Closed-form bounds for a C₂₁H₁₅ radical with four hexagons in the Hubbard model

The molecule is C₂₁H₁₅, with the SMILES [CH2]C=C1C=CC(C=C)=C2C1=CC1=CC=CC3=CC=CC2=C31. Its 21 carbons, numbered in that order, have one π orbital each, and the 24 bonds are 1–2–…–8, 9–10–…–21, 3–10, 6–9, 9–20, 12–21 and 16–21. The Hamiltonian is H = −t Σ hᵢⱼ + U Σ nᵢ↑nᵢ↓, where hᵢⱼ = Σσ (c†ᵢσ cⱼσ + h.c.) hops along a bond. Here t = 1 and U = 8, so energies are in units of t.

We bracket E₀, the lowest energy of this finite lattice model with 21 π electrons, from the bond graph and its spectrum. Working figures are rounded, while bounds come from interval arithmetic.

Bounds are rounded outwards (lower ones down, upper ones up), and working figures to the nearest. Gaps and percentages come from the printed bounds.

The graph is bipartite, with the 11 atoms 1, 3, 5, 7, 9, 11, 13, 15, 17, 19 and 21 on one sublattice and 10 on the other, so by Lieb's theorem the ground state has spin 1/2. Its adjacency matrix A has one zero eigenvalue, and the others are ±x, where y = x² solves y¹⁰ − 24y⁹ + 241y⁸ − … + 155 = 0. So x = 2.55883, 2.19051, 1.81810, 1.62819, 1.57150, 1 (four times) and 0.47747. Dropping the repulsion gives E₀ ≥ −2Σx ≥ −28.490.

At half filling the repulsion equals 4Σ(nᵢ − 1)². Give each atom all of its repulsion and half of each hop. Its d neighbours act as one orbital with hopping √d/2, so that star's lowest energy is 2 − √(4 + d). With two of degree 1, 11 of degree 2 and eight of degree 3, E₀ ≥ −2×0.2361 − 11×0.4495 − 8×0.6458 = −10.5831.

Langer and Mattis's bound splits H − 42 by spin, into two copies of Tσ + 2Σsᵢ(nᵢσ − ½), where Tσ is one spin's hopping and sᵢ = 2nᵢ,−σ − 1 = ±1 is conserved. With s the diagonal matrix of those signs, each is at least −½tr√(A² + 4 − 2(As + sA)). Changing sign on one sublattice reverses only the last term, so by concavity it can be dropped:
E₀ ≥ 42 − tr√(A² + 4) ≈ 42 − 2(3.2477 + 2.9662 + 2.7029 + 2.5790 + 2.5435 + 4×2.2361 + 2.0562) − 2 = −10.0798, and the certified bound is E₀ ≥ −10.080.

Counting closed walks avoids the eigenvalues. From tr A² = 48, Jensen's inequality gives E₀ ≥ 42 − 21√(16/7 + 4) ≥ −10.650. The graph has 24 bonds, 35 two-bond paths, 53 three-bond paths, eight three-armed stars and four 6-cycles, so tr A⁴ = 2×24 + 4×35 = 188 and tr A⁶ = 2×24 + 12×35 + 6×53 + 12×8 + 12×4 = 930. The Gauss rule with these moments of y = x² has nodes at the roots of 822y² − 5253y + 4648, 1.0610 and 5.3295, with weights 14.9747 and 6.0253. It can only overestimate √(y + 4), whose fourth derivative is negative, so E₀ ≥ −10.092, which recovers 98% of the 0.570 that Jensen lost.

For upper bounds, let the two spins fill the negative levels of −A with opposite staggered potentials ±Δ. At Δ = 3.7, with ω = √(x² + Δ²), each eigenvalue ±x contributes −x²/ω to the hopping energy and Δ/ω to the total staggered moment.

x | eigenvalues | ω | x²/ω | Δ/ω
2.55883 | 2 | 4.49862 | 1.45547 | 0.82247
2.19051 | 2 | 4.29981 | 1.11594 | 0.86050
1.81810 | 2 | 4.12256 | 0.80180 | 0.89750
1.62819 | 2 | 4.04240 | 0.65580 | 0.91530
1.57150 | 2 | 4.01990 | 0.61435 | 0.92042
1.00000 | 8 | 3.83275 | 0.26091 | 0.96536
0.47747 | 2 | 3.73068 | 0.06111 | 0.99178
0.00000 | 1 | 3.70000 | 0.00000 | 1.00000

The hopping energy is −11.49622, and the moment per atom is m = 0.930420. Each atom's double occupancy is (1 − mᵢ²)/4, and uneven moments only lower the total, so this spin-density wave's repulsion is at most 42(1 − m²) ≈ 5.64138, and E₀ ≤ −5.854. A self-consistent unrestricted determinant reaches −5.868, with |n↑ − n↓| = 0.97 (1, 8), 0.94 (2, 4, 5, 7, 11, 13, 14, 15, 17, 18, 19) and 0.91 (3, 6, 9, 10, 12, 16, 20, 21) on the atoms in brackets.

A product of singlets puts the six-electron ground state on the hexagons {3, 4, 5, 6, 9, 10} and {12, 13, 14, 15, 16, 21} (at most −2.0481 each) and the two-electron one on 1–2, 7–8, 17–18 and 19–20 (4 − √20 = −0.4721 each), and leaves one electron on atom 11. The other eight bonds average to zero, so E₀ ≤ −5.984.

With the product of singlets, −10.080 ≤ E₀ ≤ −5.984, a gap of 68% of that state's binding energy from separate atoms. Redoing the closed-form constructions at other U gives:

U | E₀ ≥ | ≤ spin-density wave | ≤ product of singlets | gap to the best of these
0.5 | −26.125 | −25.870 | −21.612 | 0.99%
1 | −24.024 | −23.259 | −19.448 | 3.3%
2 | −20.512 | −18.114 | −15.763 | 13%
4 | −15.538 | −10.986 | −10.651 | 41%
16 | −5.680 | −2.981 | −3.105 | 83%